Ground state of a quantum graph with two independent loops and ten Dirichlet ends

The wires are AB, AC, AD, BE, CM, DL, EF, EH, FG, GI, HJ, IK, JL, JM, KN, BO, CO, DO, FO, GO, HO, IO, KO, LO, MO of length 1. On each, the Hamiltonian is −d²/dx². At an end marked O, ψ = 0. At the vertices A to N, ψ is continuous and its outgoing slopes add up to zero. Bound the lowest level λ₁.

Bounds are rounded outwards (lower ones down, upper ones up), and the tabulated energies are rounded up. Gaps come from the printed bounds.

The total length is 25, and cutting KN would isolate a part from O, so rearrangement onto an interval with one free end gives λ₁ ≥ π²/2500 ≥ 0.00394.

The torsion function w solves −w″ = 1. Its vertex values, named after the vertices, obey Σ(own − neighbour's)/ℓ = Σℓ/2, summed over a vertex's wires, of lengths ℓ:

6A − 2B − 2C − 2D = 3
−2A + 6B − 2E = 3
−2A + 6C − 2M = 3
−2A + 6D − 2L = 3
−2B + 6E − 2F − 2H = 3
−2E + 6F − 2G = 3
−2F + 6G − 2I = 3
−2E + 6H − 2J = 3
−2G + 6I − 2K = 3
−2H + 6J − 2L − 2M = 3
−2I + 6K − 2N = 3
−2D − 2J + 6L = 3
−2C − 2J + 6M = 3
−2K + 2N = 1

So (A, B, C, D, E, F, G, H, I, J, K, L, M, N) = (1627, 1400, 1277, 1277, 1646, 1211, 1060, 1400, 1042, 1627, 1139, 1277, 1277, 1448)/618.

wire | ℓ | w, with x from the first end | maximum | ∫w | ∫w²
AB | 1 | 1627/618 + 41x/309 − x²/2 | 2.641 at x = 41/309 | 2.5324 | 6.425
AC | 1 | 1627/618 − 41x/618 − x²/2 | 2.633 at A | 2.4328 | 5.947
AD | 1 | 1627/618 − 41x/618 − x²/2 | 2.633 at A | 2.4328 | 5.947
BE | 1 | 700/309 + 185x/206 − x²/2 | 2.6686 at x = 185/206 | 2.5477 | 6.506
CM | 1 | 1277/618 + x/2 − x²/2 | 2.191 at x = 1/2 | 2.1497 | 4.622
DL | 1 | 1277/618 + x/2 − x²/2 | 2.191 at x = 1/2 | 2.1497 | 4.622
EF | 1 | 823/309 − 21x/103 − x²/2 | 2.663 at E | 2.3948 | 5.778
EH | 1 | 823/309 + 21x/206 − x²/2 | 2.6686 at x = 21/206 | 2.5477 | 6.506
FG | 1 | 1211/618 + 79x/309 − x²/2 | 1.992 at x = 79/309 | 1.9207 | 3.695
GI | 1 | 530/309 + 97x/206 − x²/2 | 1.826 at x = 97/206 | 1.7840 | 3.184
HJ | 1 | 700/309 + 268x/309 − x²/2 | 2.641 at x = 268/309 | 2.5324 | 6.425
IK | 1 | 521/309 + 203x/309 − x²/2 | 1.902 at x = 203/309 | 1.8479 | 3.418
JL | 1 | 1627/618 − 41x/618 − x²/2 | 2.633 at J | 2.4328 | 5.947
JM | 1 | 1627/618 − 41x/618 − x²/2 | 2.633 at J | 2.4328 | 5.947
KN | 1 | 1139/618 + x − x²/2 | 2.343 at N | 2.1764 | 4.759
BO | 1 | 700/309 − 1091x/618 − x²/2 | 2.265 at B | 1.2160 | 1.908
CO | 1 | 1277/618 − 484x/309 − x²/2 | 2.066 at C | 1.1165 | 1.604
DO | 1 | 1277/618 − 484x/309 − x²/2 | 2.066 at D | 1.1165 | 1.604
FO | 1 | 1211/618 − 451x/309 − x²/2 | 1.960 at F | 1.0631 | 1.452
GO | 1 | 530/309 − 751x/618 − x²/2 | 1.715 at G | 0.9409 | 1.132
HO | 1 | 700/309 − 1091x/618 − x²/2 | 2.265 at H | 1.2160 | 1.908
IO | 1 | 521/309 − 733x/618 − x²/2 | 1.686 at I | 0.9264 | 1.096
KO | 1 | 1139/618 − 415x/309 − x²/2 | 1.843 at K | 1.0049 | 1.294
LO | 1 | 1277/618 − 484x/309 − x²/2 | 2.066 at L | 1.1165 | 1.604
MO | 1 | 1277/618 − 484x/309 − x²/2 | 2.066 at M | 1.1165 | 1.604

For a positive function, the least value of −w″/w is a lower bound (Barta), so λ₁ ≥ 1/max w ≥ 0.3747. As a trial state, w gives λ₁ ≤ ∫w/∫w² ≈ 45.148/94.934, at most 0.4756.

Grounding one more vertex (ψ = 0 there) gives a lowest level of at most λ₂. The new torsion function peaks at 2.328 for A, 2.316 for B, 2.428 for C, 2.428 for D, 77/34 for E, 2.455 for F, 2.574 for G, 2.316 for H, 2.616 for I, 2.328 for J, 2.631 for K, 2.428 for L, 2.428 for M and 2.647 for N. With E grounded it has A = 21/10, B = 6/5, C = 9/5, D = 9/5, F = 16/17, G = 45/34, H = 6/5, I = 26/17, J = 21/10, K = 30/17, L = 9/5, M = 9/5, N = 77/34 and peaks at N, so Barta gives λ₂ ≥ 0.441.

The energy of w is 45.148/94.934 ≈ 0.47557, and its variance is 25/94.934 − 0.47557² ≈ 0.03717. Temple's inequality needs λ₂ above that energy, so 0.441 is of no use with w. Each further step solves −v″ = w and replaces w by v. The table gives its energy and variance, and Temple's bound both with λ₂ ≥ 0.441 and with λ₂ ≥ 0.627, which an exact count of levels proves.

step | upper | variance | lower, with 0.441 | with 0.627 | smaller gap/upper | time so far
1 | 0.47558 | 0.03717 | no bound | 0.2301 | 52% | <1 ms
2 | 0.4662 | 0.00121 | no bound | 0.4586 | 1.6% | 3 ms
3 | 0.46351 | 0.00051 | no bound | 0.4603 | 0.69% | 6 ms
4 | 0.4622 | 0.00027 | no bound | 0.4605 | 0.37% | 10 ms

With the bound on λ₂ at 1.36 times the last energy, this converges slowly. On a wire of length ℓ, a solution of energy k² is fixed by its end values, which allows an exact count. The number of levels below k² is Σ⌊kℓ/π⌋ plus the number of negative Gaussian pivots of the vertex matrix with diagonal Σ cot kℓ and off-diagonals −1/sin kℓ.

Here every kℓ is below π, so only the pivots count.

k | pivots, A to N | count
0.6786 | 3.72, 3.04, 2.89, 2.64, 2.76, 2.80, 2.81, 2.40, 2.78, 2.65, 2.80, 1.53, 0.056, 0.0045 | 0
0.6787 | 3.72, 3.04, 2.88, 2.64, 2.76, 2.80, 2.81, 2.40, 2.78, 2.65, 2.80, 1.53, 0.052, −0.019 | 1

The count alone gives 0.46049 ≤ λ₁ ≤ 0.46064. The iteration's best lower bound is sharper, so in all 0.4605 ≤ λ₁ ≤ 0.46064.